Handy–Bessis bounds for the potential −3/r + 0.1r + r² (three dimensions, ℓ = 0)

A particle in three dimensions has H = ½p² + V(r), with V = −3/r + 0.1r + r² and ħ = m = 1. Its angular momentum is ℓ = 0. Bound the lowest level of this sector, E₀.

Bounds, including derived ones, are rounded outwards (lower ones down, upper ones up). Widths and widening factors come from the printed numbers.

The reduced radial function u obeys −0.5u″ + Uu = Eu, with U = V, and vanishes at the origin like r. The lowest state has no node, so μₜ = ∫rᵗ Gu dr, with G = r, are the moments of a positive measure. For a test function Gh, (H − E)Gh = GR with
  R = −0.5h″ − r⁻¹h′ + (r² + 0.1r − 3r⁻¹ − E)h.
At E = E₀, ∫GRu dr = 0. Taking h = rᵗ gives
  μₜ₊₂ + 0.1μₜ₊₁ − Eμₜ − 3μₜ₋₁ − 0.5t(t + 1)μₜ₋₂ = 0
With μ₀ = 1, in terms of E, μ₁ and μ₋₁,
  μ₂ = E − 0.1μ₁ + 3μ₋₁
  μ₃ = 3 − 0.1E + 0.01μ₁ + Eμ₁ + 0.7μ₋₁
  μ₄ = 2.7 + 0.01E + E² + 2.999μ₁ − 0.2Eμ₁ − 0.07μ₋₁ + 3Eμ₋₁
  μ₅ = (−2700 + 59990E − 2000E² + 54001μ₁ + 300Eμ₁ + 10000E²μ₁ + 90070μ₋₁ + 4000Eμ₋₁)/10000

Their Hankel matrix must be positive, also when weighted by r⁻¹. For instance,
  μ₂ − μ₁² = E − 0.1μ₁ + 3μ₋₁ − μ₁² ≥ 0
  μ₁μ₃ − μ₂² = −E² + 3μ₁ + 0.1Eμ₁ − 6Eμ₋₁ + Eμ₁² + 1.3μ₁μ₋₁ − 9μ₋₁² ≥ 0
Where that fails, some h has R > 0, which the integral above forbids at E₀. At E = −4.4,
  h = r⁶ − 8r⁵ + 27.6r⁴ − 53.4r³ + 63.2r² − 44.46r + 14.81
  h′ = 6r⁵ − 40r⁴ + 110.4r³ − 160.2r² + 126.4r − 44.46
  h″ = 30r⁴ − 160r³ + 331.2r² − 320.4r + 126.4
  R = r⁸ − 7.9r⁷ + 31.2r⁶ − 88.84r⁵ + 182.3r⁴ − 235.9r³ + 172.644r² − 63.343r + 8.944 + 0.03r⁻¹
R is positive for r > 0, with minimum 0.037 at r ≈ 0.457. As h > 0 too, the local energy E + R/h exceeds E, and E₀ > −4.4 (Barta).
At E = −3.7,
  h = r⁶ + 400r⁵ − 3000r⁴ + 9300r³ − 15000r² + 12900r − 4740
  h′ = 6r⁵ + 2000r⁴ − 12000r³ + 27900r² − 30000r + 12900
  h″ = 30r⁴ + 8000r³ − 36000r² + 55800r − 30000
  R = r⁸ + 400.1r⁷ − 2956.3r⁶ + 10477r⁵ − 26391r⁴ + 48810r³ − 56850r² + 36456r − 11238 + 1320r⁻¹
R is positive for r > 0, with minimum 19 at r ≈ 1.08. Here h changes sign at r ≈ 1.22. Kept only where h < 0, so that hR < 0, the test function is a trial state of energy below E, so E₀ < −3.7.
The table has the best bounds found as more moments are used, each with an exactly checked h. Diagonalization guides the search for E. The interval's width is relative to the first excitation energy in this sector, E₁ − E₀ ≈ 5.40.

moments up to | matrix size | E₀ | width | seconds
r² | 2 | none | — | 0.01
r⁴ | 3 | ≥ −17.8 | — | 0.03
r⁶ | 4 | [−6.2, −2.3] | 0.72 | 0.03
r⁸ | 5 | [−4.37, −3.82] | 0.10 | 0.03
r¹⁰ | 6 | [−4.173, −4.109] | 0.012 | 0.04
r¹² | 7 | [−4.1538, −4.1469] | 0.0013 | 0.05
r¹⁴ | 8 | [−4.15190, −4.15123] | 1.2×10⁻⁴ | 0.05
r¹⁶ | 9 | [−4.151726, −4.151666] | 1.1×10⁻⁵ | 0.06
r²⁰ | 11 | [−4.15170953, −4.15170906] | 8.7×10⁻⁸ | 0.1

With moments up to r¹⁰: leaving out the matrix weighted by r⁻¹ widens the interval to [−4.173, 1.3], by a factor of 86. Any positive factor may multiply both the measure and the test function, which changes the recursion. With moments up to r¹⁰, and factors scaled to the diagonalized state's size:

factor | E₀ | width
exp(−1.3r) | [−4.15189, −4.1509] | 1.8×10⁻⁴
exp(−3r) | [−4.151717, −4.15164] | 1.4×10⁻⁵
exp(−10r) | [−11.6, −4.04] | 1.4
exp(−r²) | ≤ −3.95 | —
exp(−3r²) | ≤ −4.146 | —
exp(−7r²) | ≤ −3.89 | —

With the factor exp(−3r),
  R = −0.5h″ + (3 − r⁻¹)h′ + (r² + 0.1r − 4.5 − E)h
  μₜ₊₂ + 0.1μₜ₊₁ − [4.5 + E]μₜ + 3tμₜ₋₁ − 0.5t(t + 1)μₜ₋₂ = 0
At E = −4.154,
  h = r⁴ − 2.58r³ − 2r² − 0.06r + 19.6
  h′ = 4r³ − 7.74r² − 4r − 0.06
  h″ = 12r² − 15.48r − 4
  R = r⁶ − 2.48r⁵ − 2.604r⁴ + 12.63268r³ − 12.934r² + 5.46076r − 0.9616 + 0.06r⁻¹
R is positive for r > 0, with minimum 0.0034 at r ≈ 0.587. Also h > 0, so E₀ > −4.154.
At E = −4.1,
  h = r² − 0.2r − 4.3
  h′ = 2r − 0.2
  h″ = 2
  R = r⁴ − 0.1r³ − 4.72r² + 5.65r − 1.88 + 0.2r⁻¹
R is positive for r > 0, with minimum 0.039 at r ≈ 0.243. Here h changes sign at r ≈ 2.18, so E₀ < −4.1.

moments up to | E₀ with this factor | width | seconds
r² | none | — | 0.1
r⁴ | [−4.36, −4.115] | 0.045 | 0.02
r⁶ | [−4.1536, −4.135] | 0.0034 | 0.03
r⁸ | [−4.1527, −4.15157] | 2.1×10⁻⁴ | 0.03
r¹⁰ | [−4.151717, −4.15164] | 1.4×10⁻⁵ | 0.04
r¹² | [−4.1517140, −4.15170899] | 9.3×10⁻⁷ | 0.04
r¹⁴ | [−4.15170944, −4.15170905] | 7.2×10⁻⁸ | 0.05

Together, these bounds put E₀ in [−4.15170944, −4.15170906].

Perturbation theory about the Coulomb potential −3/r, whose lowest state is r exp(−3r), multiplies that state by 1 + h₁ + h₂ + …, with
  h₁ = (−23r² − 20r³)/180
  h₂ = (9716r² + 9716r³ + 11601r⁴ + 10440r⁵ + 3600r⁶)/583200
Its partial sums, of the terms as rounded, compare with the best bounds on E₀ as follows.

order | energy term | sum | (sum − nearer bound)/(E₁ − E₀)
0 and 1 | −247/60 ≈ −4.1167 | −4.1167 | 0.0065
2 | −2429/48600 ≈ −0.0500 | −4.1667 | −0.0028
3 | ≈ 0.0267 | −4.1400 | 0.0022
4 | ≈ −0.0256 | −4.1656 | −0.0026
5 | ≈ 0.0357 | −4.1299 | 0.0040
6 | ≈ −0.0672 | −4.1971 | −0.0084

Let E* be the lowest level for ℓ = 1. With test functions r² exp(−3r) h,
  R = −0.5h″ + (3 − 2r⁻¹)h′ + (r² + 0.1r − 4.5 + 3r⁻¹ − E)h
  μₜ₊₂ + 0.1μₜ₊₁ − [4.5 + E]μₜ + 3(t + 1)μₜ₋₁ − 0.5t(t + 3)μₜ₋₂ = 0
  μ₂ = 4.5 + E − 0.1μ₁ − 3μ₋₁
  μ₃ = −6.45 − 0.1E + 4.51μ₁ + Eμ₁ + 2.3μ₋₁
  μ₄ = 25.895 + 9.01E + E² − 9.901μ₁ − 0.2Eμ₁ − 13.73μ₋₁ − 3Eμ₋₁
At E = 0.46,
  h = r⁴ − 7r³ + 11r² + 5r + 6
  h′ = 4r³ − 21r² + 22r + 5
  h″ = 12r² − 42r + 22
  R = r⁶ − 6.9r⁵ + 5.34r⁴ + 55.82r³ − 146.06r² + 137.8r − 54.76 + 8r⁻¹
R is positive for r > 0, with minimum 0.13 at r ≈ 1.10. Also h > 0, so E* > 0.46.
At E = 0.64,
  h = r⁴ + 10r³ − 19r² − 21r − 12.7
  h′ = 4r³ + 30r² − 38r − 21
  h″ = 12r² + 60r − 38
  R = r⁶ + 10.1r⁵ − 23.14r⁴ − 59.3r³ + 188.86r² − 154.33r + 34.278 + 3.9r⁻¹
R is positive for r > 0, with minimum 0.20 at r ≈ 0.745. Here h changes sign at r ≈ 2.41, so E* < 0.64.
Moments up to r¹⁴ put E* in [0.552931, 0.552950], and E* − E₀ in [4.7046400, 4.7046595].